Three quarks of masses 3/2, 3/2 and 5 with a Coulomb strength of 0.1

In the 3D continuum (ħ = 1), with no exchange symmetry imposed, H = p₁²/3 + p₂²/3 + p₃²/10 + Σ (rᵢⱼ − 1/(10rᵢⱼ)). Bound the lowest energy E at zero total momentum.

Final and intermediate bounds are rounded outwards (lower ones down, upper ones up), with their coefficients rounded in the safe direction. Gaps come from the printed numbers.

1. Sharing the kinetic energy. Each of these momenta is conjugate to its pair's separation, and is squared using p₁ + p₂ + p₃ = 0:
k₁₂ = p₁/2 − p₂/2, k₁₂² = p₁²/2 + p₂²/2 − p₃²/4
k₁₃ = 2p₁/3 − p₃/3, k₁₃² = 2p₁²/3 − 2p₂²/9 + p₃²/3
k₂₃ = 2p₂/3 − p₃/3, k₂₃² = −2p₁²/9 + 2p₂²/3 + p₃²/3
The kinetic energy is at least 0.4k₁₂² + 0.3k₁₃² + 0.3k₂₃², term by term:
p₁²: (1/2)·0.4 + (2/3)·0.3 − (2/9)·0.3 = 1/3
p₂²: (1/2)·0.4 − (2/9)·0.3 + (2/3)·0.3 = 1/3
p₃²: −(1/4)·0.4 + (1/3)·0.3 + (1/3)·0.3 = 0.1

2. The pairs. H is at least the sum of three pair Hamiltonians, each its ak² plus its potential. If φu > 0 and Q = r(h − ε)(φu)/φ ≥ 0, then h ≥ ε, by Barta's inequality. The polynomial u is the series solution of Q = 0, cut off and rounded down.
As 0.4 ≥ 1/2.5, pair 12 is at least h/2.5, with h = −∇² − 0.25/r + 2.5r.
ε = 3.90, φ = exp(−2.7r): Q = −ru″ − (2 − 5.4r)u′ + (5.15 − 11.19r + 2.5r²)u.
Then u = 1 + 2.57r + 2.65r² + 1.33r³ gives Q ≥ 0.01 + 0.0235r + 0.0492r² + 5.167r³ − 8.258r⁴ + 3.325r⁵ ≥ 0, as 8.258² ≤ 4·5.167·3.325.
As 0.3 ≥ 1/3.34, pairs 13 and 23 are each at least h/3.34, with h = −∇² − 0.334/r + 3.34r.
ε = 4.65, φ = exp(−3r): Q = −ru″ − (2 − 6r)u′ + (5.666 − 13.65r + 3.34r²)u.
Then u = 1 + 2.83r + 3.22r² + 1.79r³ gives Q ≥ 0.006 + 0.04478r + 0.1150r² + 7.861r³ − 13.68r⁴ + 5.978r⁵ ≥ 0, as 13.68² ≤ 4·7.861·5.978.
So E ≥ 3.90/2.5 + 4.65/3.34 + 4.65/3.34 ≥ 4.344.

3. A Gaussian. Take ψ = exp(−(r₁₂² + 2r₁₃² + 2r₂₃²)/2), and read its coefficients as conductances, with Laplacian
L = [3, −1, −2; −1, 3, −2; −2, −2, 4].
With node 3 grounded, its inverse is [3, 1; 1, 3]/8.
The resistances Rᵢⱼ are 4 (12), 3 (13) and 3 (23), over 8. Each component of rᵢⱼ has the variance Rᵢⱼ/2, so ⟨r⟩ = 2√(R/π) and ⟨1/r⟩ = 2/√(πR), while ⟨pᵢ²⟩ = 3Lᵢᵢ/2. The kinetic energy is (3/4)(3/(3/2) + 3/(3/2) + 4/5) = 3.6, Σ⟨1/r⟩ = 2√(8/π)·(1/√4 + 1/√3 + 1/√3) ≥ 5.2810, and Σ⟨r⟩ = 2(√4 + √3 + √3)/√(8π) ≤ 2.1799.

4. The upper bound. Stretching that state by t gives ⟨H⟩ ≤ 3.6/t² + 2.1799t − 0.5281/t. At t = 1.44, E ≤ 4.509.

Result: 4.344 ≤ E ≤ 4.509. The gap is 9.5% of the trial state's kinetic energy, 3.6/1.44² ≈ 1.74. Exact pair levels, which guided each ε, would give 4.479, and a basis of Gaussians gives 4.490 (both uncertified).

Second case. With no exchange symmetry imposed, H = p₁²/3 + p₂²/3 + p₃²/10 + Σ (rᵢⱼ − 1/(4rᵢⱼ)).

1. Sharing the kinetic energy. As in the last case.

2. The pairs.
As 0.4 ≥ 1/2.5, pair 12 is at least h/2.5, with h = −∇² − 0.625/r + 2.5r.
ε = 3.44, φ = exp(−2.7r): Q = −ru″ − (2 − 5.4r)u′ + (4.775 − 10.73r + 2.5r²)u.
Then u = 1 + 2.38r + 2.24r² + 0.987r³ gives Q ≥ 0.015 + 0.0465r + 0.0066r² + 2.617r³ − 4.991r⁴ + 2.467r⁵ ≥ 0, as 4.991² ≤ 4·2.617·2.467.
As 0.3 ≥ 1/3.34, pairs 13 and 23 are each at least h/3.34, with h = −∇² − 0.835/r + 3.34r.
ε = 4.00, φ = exp(−3r): Q = −ru″ − (2 − 6r)u′ + (5.165 − 13r + 3.34r²)u.
Then u = 1 + 2.582r + 2.638r² + 1.254r³ gives Q ≥ 0.001 + 0.00003r + 0.00727r² + 3.3787r³ − 7.4911r⁴ + 4.1883r⁵ ≥ 0, as 7.4911² ≤ 4·3.3787·4.1883.
So E ≥ 3.44/2.5 + 4.00/3.34 + 4.00/3.34 ≥ 3.771.

3. A Gaussian. As in the last case.

4. The upper bound. Stretching that state by t gives ⟨H⟩ ≤ 3.6/t² + 2.1799t − 1.3202/t. At t = 1.35, E ≤ 3.941.

Result: 3.771 ≤ E ≤ 3.941. The gap is 8.6% of the trial state's kinetic energy, 3.6/1.35² ≈ 1.98. Exact pair levels would give 3.887, and a basis of Gaussians gives 3.904 (both uncertified).